Free energy of the spin-½ transverse-field Ising antiferromagnet on the square lattice at T = 3

The infinite square lattice has a site at each integer (x,y). Bonds join sites that differ by (1,0) or (0,1). Each site has Pauli matrices X, Y, Z, and H is the sum of XᵢXⱼ over bonds and −3 Zᵢ over sites. Bound f = −T ln tr e^(−H/T) per site.

Bounds are rounded outwards (lower ones down, upper ones up). Gaps and their scale Δ come from the printed numbers, and Δ is rounded up.

Cover the lattice with copies of a tile of N sites. The product of their Gibbs states gives Nf ≤ −T ln tr e^(−H_tile/T) + ⟨cut bonds⟩ (Gibbs–Bogoliubov). For a lower bound, put bonds related by H's symmetries in one class, and divide each coupling in the tile by the share of its class that the tiles keep. H is then the mean of that tiling's symmetric images, and as f is concave in H, Nf is at least the scaled tile's free energy.

The tile 1 = (0,0), 2 = (0,1), repeated by (1,0) and (0,2), has these levels.
even number of ↓: on ↑↑, ↓↓, [−6, 1; 1, 6] gives −√37, √37
odd number of ↓: on ↑↓, ↓↑, [0, 1; 1, 0] gives −1, 1
The trace is e^(2.02759) + e^(1/3) + e^(−1/3) + e^(−2.028) ≈ 9.840, and the cut bonds average zero, so f ≤ −3.4296. Scaling 1–2 by 4 makes the trace e^(2.40370) + e^(4/3) + e^(−4/3) + e^(−2.404) ≈ 15.2117, so f ≥ −4.0831.

The tile 1 = (0,−1), 2 = (0,0), 3 = (0,1), repeated by (1,0) and (0,3), has these levels.
even number of ↓: on ↑↑↑, ↑↓↓, ↓↑↓, ↓↓↑, [−9, 1, 0, 1; 1, 3, 1, 0; 0, 1, 3, 1; 1, 0, 1, 3] gives −9.167, 1.676, 3, 4.490
odd number of ↓: on ↑↑↓, ↑↓↑, ↓↑↑, ↓↓↓, [−3, 1, 0, 1; 1, −3, 1, 0; 0, 1, −3, 1; 1, 0, 1, 9] gives −4.490, −3, −1.676, 9.167
With them unrounded, the trace is e^(3.056) + e^(1.50) + e^(1) + e^(0.56) + e^(−0.56) + … ≈ 31.3775, so f ≤ −3.4460. Scaling 1–2, 2–3 by 3 makes the trace e^(3.4940) + e^(2.604) + e^(1) + e^(0.11) + e^(−0.11) + … ≈ 51.63, so f ≥ −3.9442.

The tile 1 = (0,−1), 2 = (1,−1), 3 = (0,0), 4 = (1,0), repeated by (2,0) and (0,2), has these levels.
even number of ↓: the characteristic polynomial has the factor E⁴ − 160E² + 1152, and the levels are −12.347, −2.749, 0 (×4), 2.749, 12.347
odd number of ↓: −2 − 2√10, −6 (×2), 2 − 2√10, −2 + 2√10, 6 (×2), 2 + 2√10
With them unrounded, the trace is e^(4.12) + e^(2.77) + 2e^(2) + e^(1.44) + e^(0.92) + … ≈ 103.82, so f ≤ −3.4819. Scaling 1–2, 1–3, 2–4, 3–4 by 2 makes the trace e^(4.507) + e^(3.74) + 2e^(2) + e^(1.67) + e^(1.07) + … ≈ 160.46, so f ≥ −3.8086.

These are the bounds from the most compact tiles found, with times that leave out that search.
N | bonds kept | f ≥ | f ≤ | time
2 | 1 of 4 | −4.0831 | −3.4296 | 0.01 s
3 | 2 of 6 | −3.9442 | −3.4460 | <0.01 s
4 | 4 of 8 | −3.8086 | −3.4819 | <0.01 s
6 | 7 of 12 | −3.7509 | −3.4997 | 0.02 s
8 | 10 of 16 | −3.7261 | −3.5087 | 0.04 s
9 | 12 of 18 | −3.7068 | −3.5181 | 0.1 s

Now order the sites by y, then x. Give each a shield, a few earlier sites, and let h be its bonds to earlier sites plus its field. By strong subadditivity, f is at least the mean over sites of ⟨h⟩ − T[S(site and shield) − S(shield)]. Each term alone is at least −T ln λmax(R), where R is e^(−h/T) traced over the site.
(0,0) has the earlier neighbours (−1,0), (0,−1), and R has eigenvalues 3.086 (×2), 3.627 (×2). Its shield then grows by (1,−1), (2,−1), (3,−1).
So −3 ln(3.627) gives f ≥ −3.87. The Markov entropy decomposition instead minimizes that mean over density matrices that agree wherever their images under H's symmetries overlap, with shields grown to k sites. Its gap to the best tiling's f ≤ −3.5181 is given relative to Δ = 1.53, the most that the best lower bound lets f lie below −T ln 2.
k | unknown averages | f ≥ | gap/Δ | time
2 | 12 | −3.7123 | 13% | 0.06 s
3 | 37 | −3.6232 | 6.9% | 0.09 s
4 | 208 | −3.6029 | 5.5% | 0.5 s
5 | 914 | −3.6012 | 5.4% | 9 s

These are some uncertified averages in the density matrices that attain those bounds, with a dash where none of them holds the sites.
average | k = 2 | k = 3 | k = 5
⟨XX⟩ on (0,0), (1,0) | −0.349 | −0.281 | −0.249
⟨Z⟩ on (0,0) | 0.648 | 0.682 | 0.695
⟨XX⟩ on (0,0), (1,−1) | 0.632 | 0.252 | 0.149
⟨XX⟩ on (−1,0), (1,−1) | – | −0.565 | −0.154

For comparison, the high-temperature series −T ln 2 − (11/2)T⁻¹ + (143/12)T⁻³ is no bound. It is set beside the bounds on f here.
T | k = 4 ≥ | tiles ≤ | series
12 | −8.770 | −8.742 | −8.769
6 | −5.028 | −4.975 | −5.020
3 | −3.603 | −3.518 | −3.471
3/2 | −3.276 | −3.161 | −1.176
3/4 | −3.263 | −3.121 | 20.394